Completing the square for LiHe₂H₃⁹⁺ as a centred trigonal bipyramid

Nucleus 1 (charge 3) is at (0,0,0); nuclei 2–4 (charge 1) are at height z = 0, 0.6 from the z axis, at azimuths 0°, 120° and 240°; nucleus 5 (charge 2) is at (0,0,0.36); nucleus 6 (charge 2) is at (0,0,−0.36). They are held fixed. An electron in ℝ³, at distances r₁, …, r₆ from them, has H = −½Δ − 3/r₁ − 1/r₂ − 1/r₃ − 1/r₄ − 2/r₅ − 2/r₆ in atomic units. We bound its ground energy E from below by an inequality that holds point by point.

Bounds are rounded outwards (lower ones down, upper ones up), and the proved floor on W also leaves a small margin. Gaps, and the percentages of them closed, come from the printed numbers.

For any real vector field F, ‖∇ψ + Fψ‖² ≥ 0 shows that E is at least the infimum of W = V + ½div F − ½|F|², V being H's potential. With unit vectors uᵢ pointing away from the nuclei, div uᵢ = 2/rᵢ. So F = 3u₁ + u₂ + u₃ + u₄ + 2u₅ + 2u₆ cancels V exactly, but reaches |F| = 10 far away and proves only E ≥ −50.

The point group D₃h makes the sites within {2–4} and {5,6} equivalent. The distances are
site | to 1 | to 2 | to 3 | to 4 | to 5 | to 6
1 | 0 | 0.6 | 0.6 | 0.6 | 0.36 | 0.36
2 | 0.6 | 0 | 1.04 | 1.04 | 0.6997 | 0.6997
5 | 0.36 | 0.6997 | 0.6997 | 0.6997 | 0 | 0.72

Keep those cusps but let F = Σ fᵢuᵢ weaken with tᵢ = rᵢ/(rᵢ + 0.6). Then V + ½div F = Σ [(fᵢ − Zᵢ)/rᵢ + ½uᵢ·∇fᵢ], Zᵢ being the charges. Tuning the coefficients, and then searching among round ones nearby, gives
f₁ = 3 − 3t₁ + 2.5t₁² + 1.5t₁(t₂+t₃+t₄) + 5.5t₁(t₅+t₆),
f₂ = 1 − 3.5t₂² − 3t₂t₁ + t₂(t₅+t₆),
f₅ = 2 − 5.5t₅ − 6t₅² + 5t₅t₁ + 0.5t₅(t₂+t₃+t₄) + 2t₅t₆,
and the others by symmetry. Far away every t is 1, so Σ fᵢ = 18 + 3×(−3.5) + 2×(−1) = 5.5 and W = −15.125. At some nearer points, in floating point, with W from the two rounded columns before it:
point | all tᵢ | all fᵢ | V + ½div F | ½F² | W
midway 1–5 | 0.23 0.51 0.51 0.51 0.23 0.47 | 3.87 0.09 0.09 0.09 1.07 −0.82 | −15.603 | 2.100 | −17.703
midway 1–2 | 0.33 0.33 0.57 0.57 0.44 0.44 | 4.62 0.57 −0.21 −0.21 −0.13 −0.13 | −11.085 | 6.403 | −17.488
midway 2–5 | 0.37 0.37 0.58 0.58 0.37 0.51 | 4.85 0.44 −0.29 −0.29 0.49 −0.64 | −10.833 | 7.565 | −18.398
midway 2–3 | 0.33 0.46 0.46 0.60 0.44 0.44 | 4.65 0.19 0.19 −0.33 −0.12 −0.12 | −10.884 | 8.689 | −19.573
0.6 beyond 2, seen from the centroid | 0.67 0.50 0.73 0.73 0.68 0.68 | 9.02 −0.20 −1.31 −1.31 −0.63 −0.63 | −4.339 | 13.136 | −17.475
At a nucleus W stays finite, but can depend on the direction of approach: −19.32 at 1, −15.63 ± 3.12 at 2 and −17.81 ± 1.55 at 5. The lowest value that a search finds is −19.702, at the distances 0.73, 0.13, 1.2, 1.2, 0.82, 0.81 from the nuclei. Points prove nothing between them, so interval arithmetic covers space, up to symmetry, with about 40000 boxes, and proves W ≥ −19.72 in all of them and beyond. Hence E ≥ −19.72.

W is concave in the coefficients, so tuning them is a convex problem. The proved floors below come from unrounded coefficients, tuned with a penalty on their size and a margin far away to spare boxes; the last column is the optimum without those, on sample points and uncertified. If ten million boxes give no proof, the penalty is raised, and the table counts only the last try. Gaps are measured from the top of −18.8736 ≤ E ≤ −18.8680, which 19 Sturmian shells give in 2.8 s.
terms in fᵢ | coefficients | E ≥ | gap/(−E) | boxes | time | optimum
tᵢ | 3 | −23.8 | 26% | 3000 | 0.2 s | −23.7
up to tᵢ² | 6 | −21.1 | 12% | 40000 | 0.5 s | −21.0
up to tᵢ⁴ | 12 | −20.8 | 10% | 200000 | 1.0 s | −20.5
up to tᵢ², tᵢtⱼ | 14 | −19.15 | 1.5% | 4000000 | 30 s | −19.02
up to tᵢ³, tᵢtⱼ | 17 | −19.15 | 1.5% | 700000 | 6.5 s | −18.94
up to tᵢ⁴, tᵢtⱼ, tᵢ²tⱼ, tᵢtⱼ² | 36 | −18.942 | 0.39% | 7000000 | 59 s | −18.885
Row 5's own tuning proved only −19.35, so it shows the floor of an earlier field in its family.

From the optimum −21.0, two more powers of tᵢ close 23% of the gap, and the products tᵢtⱼ instead close 93%. Leaving out one product and its symmetric partners lowers the optimum −19.02 to −19.16 for t₁t₅ (0.36 apart), −19.12 for t₁t₂ (0.6 apart), −19.10 for t₂t₃ (1.04 apart) and −19.08 for t₂t₅ (0.6997 apart), but widens the fourth row's optimal gap by under a fifth for t₅t₆ (0.72 apart).